Bosons with three-body repulsion on the square lattice at filling 1/2

Each site of the infinite square lattice holds any number of bosons, n = b†b. A site has 4 neighbours.
H = −Σ_⟨ij⟩ K_ij + Σ u_i, with K_ij = b_i†b_j + h.c. and u = −2n(n − 1) + (20/3)n(n − 1)(n − 2).
Bound e, the lowest energy per site at mean density ⟨n⟩ = 1/2.

Bounds and percentage ranges are rounded outwards (lower ends down, upper ends up). Gaps and other percentages come from the printed numbers.

Anderson's bound writes H as a sum of overlapping cluster Hamiltonians h, each at least its lowest level. A chemical potential handles the density: replacing u by v = u + 5.12n shifts e by 2.56. Each h conserves N = Σ n, so small N can be diagonalized (levels at or near the minimum are rounded down, to certified floors). For the tail of large N, h is bounded by a sum of one-site floors, since ±K_ij ≤ n_i + n_j.
A bond has h = −K₁₂ + ¼(v₁ + v₂). On |1, 1⟩, |2, 0⟩ (symmetrized) it is [2.56, −2; −2, 1.56]. For N = 0…4 the lowest levels are 0, 0.28, −0.0016, 0.548, 1.93. For whole n the floor is (5/3)n³ − 5.5n² + (617/150)n ≥ 8n − 16.44 on each end, so h ≥ 8N − 32.88, which is at least 7.12 from N = 5 on. So e ≥ −2.56 + 2 × (−0.0016) ≥ −2.564.

For the star of bonds around a site, let h be 0.48u + 2.36n at the centre, plus the mean of 0.52u + 2.28n − 2K over its 4 neighbours. For N = 0…3 the lowest levels are 0, 0.123, 0.025, 0.002, and none is below 0.004 from there to N = 10. For whole n the floor is 3.2n³ − 10.56n² + 7.72n ≥ 3n − 7.2 on the centre and (13/15)n³ − 2.86n² + (619/300)n ≥ 3n − 6.38 on each of 4 tips, so h ≥ 3N − 32.72, which is at least 0.28 from N = 11 on. The stars add up to H with u replaced by u + 4.64n, so e ≥ −2.32 + 0 ≥ −2.320.

Trial states bound e from above. The best Gutzwiller product of one-site states that was found has probabilities P(0), P(1), … ≈ 0.609, 0.284, 0.106, 0.001, <0.001, … with |⟨b⟩| = 0.68. From its unrounded amplitudes, on-site energy −0.3883 and hopping −1.8576 give e ≤ −2.245. Products of clusters of 2 sites, holding 1/4 of the bonds, give −2.249. Those of 4 sites, holding 1/2 of the bonds, give −2.252.

In the table, a cluster's bonds first have equal weights within a class, each with its share of its ends. Then each u, n and bond gets its own weight. The chemical potential is optimized for every entry. Sectors up to the listed N are certified one by one, on symmetric states, which hold the lowest level by Perron–Frobenius. A double star is a bond and every bond that touches it. Gaps from the reweighted bounds to −2.252 are relative to T = 1.86, the size of the hopping energy in the cluster product.
clusters | sites | N ≤ | states in the largest sector | e ≥ (equal) | e ≥ (reweighted) | gap | seconds
bonds | 2 | 24 | 13 | −2.562 | −2.562 | 17% | 0.07
4-rings | 4 | 10 | 47 | −2.343 | −2.343 | 4.9% | 0.05
stars | 5 | 13 | 194 | −2.320 | −2.319 | 3.6% | 0.3
two 4-rings on one bond | 6 | 15 | 3936 | −2.314 | −2.312 | 3.2% | 2
double stars | 8 | 19 | 20449 | −2.302 | −2.298 | 2.5% | 12

Once averaged over the lattice's symmetries, a state has the same ⟨n⟩, ⟨u⟩ and ⟨K⟩ throughout each class, and reweighting exploits that. The optimum of the equally weighted double stars has these uncertified averages:
part | averages | its best share of the class's u or K
α: 2 sites of degree 4 | ⟨n⟩ = 0.50, ⟨u⟩ = −0.429 | 0.64
β: 6 sites of degree 1 | ⟨n⟩ = 0.50, ⟨u⟩ = −0.434 | 0.36
1 bond α–α | ⟨K⟩ = 0.91 | 0.29
6 bonds α–β | ⟨K⟩ = 0.94 | 0.71
After reweighting, ⟨u⟩ = −0.429 on sites and ⟨K⟩ = 0.93 on bonds. Leaving the weights of n, of u or of the bonds unoptimized gives −2.301, −2.299 or −2.302. With all weights free, also making equivalent sites agree on every P(n) up to n = 4 gives −2.297. At the reweighted optimum (−2.298) the 8-site cluster has N = 0 and 5 with weights 0.20 and 0.80, and P(n) ≈ 0.617, 0.267, 0.115, 0.001, <0.001, … on a site of degree 4, against 0.609, 0.283, 0.107, 0.001, <0.001, … in the cluster product. Thus −2.297 ≤ e ≤ −2.252, and the Gutzwiller bound is too high by 0.37% to 2.8% of T.

With the hopping scaled by s, using reweighted two 4-rings on one bond:
s | e ≥ | Gutzwiller e ≤ | its largest |⟨b⟩|
1/4 | −1.094 | −1.021 | 0.43
1/2 | −1.419 | −1.355 | 0.64
3/4 | −1.852 | −1.788 | 0.67
5/4 | −2.784 | −2.714 | 0.69
3/2 | −3.263 | −3.189 | 0.69
2 | −4.244 | −4.149 | 0.69
As e is concave in s, the true hopping energy at s = 1 is at least (−4.244 + 2.252)/1 = −1.992 and at most (−2.252 + 1.419)/0.5 = −1.666.